Building Bazley's bound for ¹A₁′, ³E′ and ¹E′ in two electrons on charges 1/2, 1, 1 and 1 (centred triangle, R = 2 bohr)

Two electrons move in the continuum around fixed point charges: X(2), X(3) and X(4) form an equilateral triangle, at a distance R from X(1) at its centre, where R = 2. In atomic units Ĥ = h₁ + h₂ + 1/r₁₂, with h = −∇²/2 − (1/2)/r_X(1) − 1/r_X(2) − 1/r_X(3) − 1/r_X(4). Energies omit the Coulomb energy among the centres, 3·(1/2)/2 + 3·1/3.464 ≈ 1.616. The point group is D3h, with X(1) at (0, 0, 0), X(2) at (2.00, 0, 0), X(3) at (−1.00, 1.73, 0) and X(4) at (−1.00, −1.73, 0). In each of the sectors ¹A₁′ (totally symmetric), ³E′ (transforming like x) and ¹E′, the levels are E₀ ≤ E₁ ≤ …, with each multiplet counted once. Which configurations carry the lower bound on E₀?

Bounds are rounded outwards (lower ones down, upper ones up). Gaps and percentages come from the printed numbers.

The states of h below −0.308 are counted by the eigenvalues above 1 of its Birman–Schwinger kernel. Expanding that in 1540 Sturmians, with a bound on the rest, shows that eigenvalue number 29 is at most 0.963, so there are only 28: 6×a₁′ + 6×e′ + 3×a₂″ + 3×e″ + a₂′. Gaussian orbitals |i⟩ approximate those, and 2×a₁′ + e′ + e″ more, marked °, allow for correlation. Bounds on their residuals prove h ≥ Σ eᵢ|i⟩⟨i| − 0.308(1 − P), where P projects on all 34. These are the main ones used below, with their radius about the centre of charge, their mean inverse distance from each kind of centre (which shows where they sit) and their e:

orbital | √⟨r²⟩ | ⟨1/r_X(1)⟩ | ⟨1/r_X(2)⟩ | e
1a₁′ | 1.85 | 0.77 | 0.54 | −1.5477
1e′ | 2.39 | 0.49 | 0.58 | −1.2268
1a₂″ | 2.80 | 0.45 | 0.35 | −0.8586
2a₁′ | 3.15 | 0.61 | 0.41 | −0.7880
2e′ | 3.4 | 0.36 | 0.36 | −0.6966
3a₁′ | 3.9 | 0.31 | 0.32 | −0.6177
1e″ | 3.9 | 0.31 | 0.29 | −0.5882
3e′ | 5.0 | 0.27 | 0.26 | −0.5428
4a₁′ | 5.3 | 0.28 | 0.25 | −0.4540
6e′ | 8.5 | 0.17 | 0.16 | −0.3187
7a₁′° | 4.5 | 0.72 | 0.43 | −0.2309
7e′° | 4.7 | 0.42 | 0.43 | −0.1609
8a₁′° | 4.6 | 0.45 | 0.47 | −0.1513

Without repulsion a configuration has its bare energy, the sum of its e. A state with an electron outside P is only known to lie above −1.5477 − 0.308 = −1.8557, a ceiling on every bound from these orbitals. Bazley's projection restores part of the repulsion: by Cauchy–Schwarz, 1/r₁₂ is at least the operator that is (Q r₁₂ Q)⁻¹ on a set Q of configurations and 0 elsewhere, so that replacement lowers every level. A bound is set either by an eigenvalue of the matrix inside Q or by something left outside. Q starts from the lowest configuration. Each later step adds the lowest one outside if that holds the bound down, and otherwise the one that gains most at that step. The first few give a certificate: with their bare energies D on a diagonal and a rounded matrix M ≥ Q r₁₂ Q, completing squares in D + M⁻¹ − x leaves as many negative ones as there are eigenvalues below x. That is done with the exact M⁻¹ and shown rounded, without terms under 0.0005, and rounding M and x can leave it a little below the table's row for the same configurations. The conclusions use each table's last row, and not these short certificates.

¹A₁′ has 8·9/2 (a₁′⊗a₁′) + 7·8/2 (e′⊗e′) + 3·4/2 (a₂″⊗a₂″) + 4·5/2 (e″⊗e″) + 1·2/2 (a₂′⊗a₂′) = 81 configurations. From above, 128 correlated Gaussians give −2.6329, which leaves 0.4625 to recover from bare (1a₁′)².

added to Q | its bare energy | bound set by | E₀ ≥ | recovered
(1a₁′)² | −1.5477 − 1.5477 = −3.0954 | Q's matrix | −2.6786 | 90.1%
1a₁′ 2a₁′ | −1.5477 − 0.7880 = −2.3357 | Q's matrix | −2.6667 | 92.7%
(1e′)² | −1.2268 − 1.2268 = −2.4536 | Q's matrix | −2.6578 | 94.6%
(1a₂″)² | −0.8586 − 0.8586 = −1.7172 | Q's matrix | −2.6560 | 95.0%
1e′ 3e′ | −1.2268 − 0.5428 = −1.7696 | Q's matrix | −2.6548 | 95.3%
1a₁′ 8a₁′° | −1.5477 − 0.1513 = −1.6990 | Q's matrix | −2.6539 | 95.5%
(2a₁′)² | −0.7880 − 0.7880 = −1.5760 | Q's matrix | −2.6529 | 95.7%
all 81 |  | Q's matrix | −2.6442 | 97.6%

For the first three, with x = −2.661:

rows of M | rows of M⁻¹, to four decimals | diagonal of D + M⁻¹ − x
2.41  −0.65  0.67 | 0.4617  0.0722  −0.0982 | 0.0273
−0.65  3.23  −0.68 | 0.0722  0.3386  0.0686 | 0.6639
0.67  −0.68  2.65 | −0.0982  0.0686  0.4198 | 0.6272

The quadratic form is about 0.664(v₂ + 0.109v₁ + 0.103v₃)² + 0.620(v₃ − 0.170v₁)² + 0.0015v₁². Outside Q nothing is below 1a₁′ 3a₁′ at −2.1654, so E₀ ≥ −2.661, against the table's −2.6578.

³E′ has 8·7 (a₁′⊗e′) + 7·6/2 (e′⊗e′) + 7·1 (e′⊗a₂′) + 3·4 (a₂″⊗e″) + 4·3/2 (e″⊗e″) = 102 configurations. From above, 128 correlated Gaussians give −2.4444, which leaves 0.3301 to recover from bare 1a₁′ 1e′.

added to Q | its bare energy | bound set by | E₀ ≥ | recovered
1a₁′ 1e′ | −1.5477 − 1.2268 = −2.7745 | Q's matrix | −2.4682 | 92.8%
1e′ 2a₁′ | −1.2268 − 0.7880 = −2.0148 | Q's matrix | −2.4603 | 95.2%
1e′ 2e′ | −1.2268 − 0.6966 = −1.9234 | Q's matrix | −2.4580 | 95.9%
1a₁′ 3e′ | −1.5477 − 0.5428 = −2.0905 | Q's matrix | −2.4562 | 96.4%
1e′ 4a₁′ | −1.2268 − 0.4540 = −1.6808 | Q's matrix | −2.4555 | 96.6%
1e′ 7a₁′° | −1.2268 − 0.2309 = −1.4577 | Q's matrix | −2.4550 | 96.8%
1e′ 7e′° | −1.2268 − 0.1609 = −1.3877 | Q's matrix | −2.4545 | 96.9%
all 102 |  | Q's matrix | −2.4506 | 98.1%

For the first three, with x = −2.459:

rows of M | rows of M⁻¹, to four decimals | diagonal of D + M⁻¹ − x
3.27  −0.71  −0.40 | 0.3217  0.0567  0.0296 | 0.0062
−0.71  3.89  0.27 | 0.0567  0.2683  −0.0130 | 0.7125
−0.40  0.27  3.83 | 0.0296  −0.0130  0.2651 | 0.8007

The quadratic form is about 0.801(v₃ + 0.037v₁ − 0.016v₂)² + 0.712(v₂ + 0.080v₁)² + 0.0006v₁². Outside Q nothing is below 1a₁′ 2e′ at −2.2443, so E₀ ≥ −2.459, against the table's −2.4580.

¹E′ has 8·7 (a₁′⊗e′) + 7·8/2 (e′⊗e′) + 7·1 (e′⊗a₂′) + 3·4 (a₂″⊗e″) + 4·5/2 (e″⊗e″) = 113 configurations. From above, 256 correlated Gaussians give −2.3201, which leaves 0.4544 to recover from bare 1a₁′ 1e′.

added to Q | its bare energy | bound set by | E₀ ≥ | recovered
1a₁′ 1e′ | −1.5477 − 1.2268 = −2.7745 | (1e′)² | −2.4536 | 70.6%
(1e′)² | −1.2268 − 1.2268 = −2.4536 | Q's matrix | −2.3535 | 92.6%
1a₁′ 3e′ | −1.5477 − 0.5428 = −2.0905 | Q's matrix | −2.3485 | 93.8%
1e′ 2e′ | −1.2268 − 0.6966 = −1.9234 | Q's matrix | −2.3456 | 94.4%
1e′ 3a₁′ | −1.2268 − 0.6177 = −1.8445 | Q's matrix | −2.3443 | 94.7%
1a₁′ 6e′ | −1.5477 − 0.3187 = −1.8664 | Q's matrix | −2.3429 | 95.0%
1a₂″ 1e″ | −0.8586 − 0.5882 = −1.4468 | Q's matrix | −2.3421 | 95.2%
all 113 |  | Q's matrix | −2.3352 | 96.7%

For the first three, with x = −2.351:

rows of M | rows of M⁻¹, to four decimals | diagonal of D + M⁻¹ − x
2.33  −0.63  −0.52 | 0.4647  0.0926  0.0469 | 0.0412
−0.63  3.11  0.10 | 0.0926  0.3402  0.0029 | 0.2376
−0.52  0.10  4.95 | 0.0469  0.0029  0.2069 | 0.4674

The quadratic form is about 0.467(v₃ + 0.100v₁ + 0.006v₂)² + 0.238(v₂ + 0.389v₁)² + 0.0006v₁². Outside Q nothing is below 1a₁′ 2e′ at −2.2443, so E₀ ≥ −2.351, against the table's −2.3485.

Taking out of the full Q every configuration with an orbital of one symmetry lowers the bounds by:

orbitals | ¹A₁′ | ³E′ | ¹E′
a₁′ | 0.4512 (to bare (1a₁′)²) | 0.3239 (to bare 1a₁′ 1e′) | 0.4393 (to bare 1a₁′ 1e′)
e′ | 0.0128 | 0.3239 (to bare 1a₁′ 1e′) | 0.4393 (to bare 1a₁′ 1e′)
a₂″ | 0.0023 | 0.0007 | 0.0021
e″ | 0.0005 | 0.0007 | 0.0021
a₂′ | under 0.0001 | under 0.0001 | 0.0001

The full bounds took 15 s. In the vector that attains each (uncertified), the slack comes from the projected repulsion and from replacing h by e. Those two parts reach from the unrounded bound up to that vector's own true energy, and so need not add up to the gap to the Gaussians' upper bound. That gap is also given relative to the ionization energy (the ion's ground energy, from a separate trial function, less this level's upper bound: −1.547 + 2.632 = 1.085 for ¹A₁′, −1.547 + 2.444 = 0.897 for ³E′, −1.547 + 2.320 = 0.773 for ¹E′).

sector | leading weights | true − projected repulsion | ⟨h₁ + h₂⟩ − bare | gap
¹A₁′ | (1a₁′)² 0.936, (1e′)² 0.035, 1a₁′ 2a₁′ 0.023 | 0.4204 − 0.4051 = 0.0153 | 0.0010 | 0.0113 (1.0%)
³E′ | 1a₁′ 1e′ 0.986, 1e′ 2a₁′ 0.0080, 1a₁′ 3e′ 0.0024 | 0.3198 − 0.3129 = 0.0069 | 0.0009 | 0.0062 (0.69%)
¹E′ | 1a₁′ 1e′ 0.827, (1e′)² 0.149, 1a₁′ 3e′ 0.011 | 0.3973 − 0.3739 = 0.0234 | 0.0010 | 0.0151 (2.0%)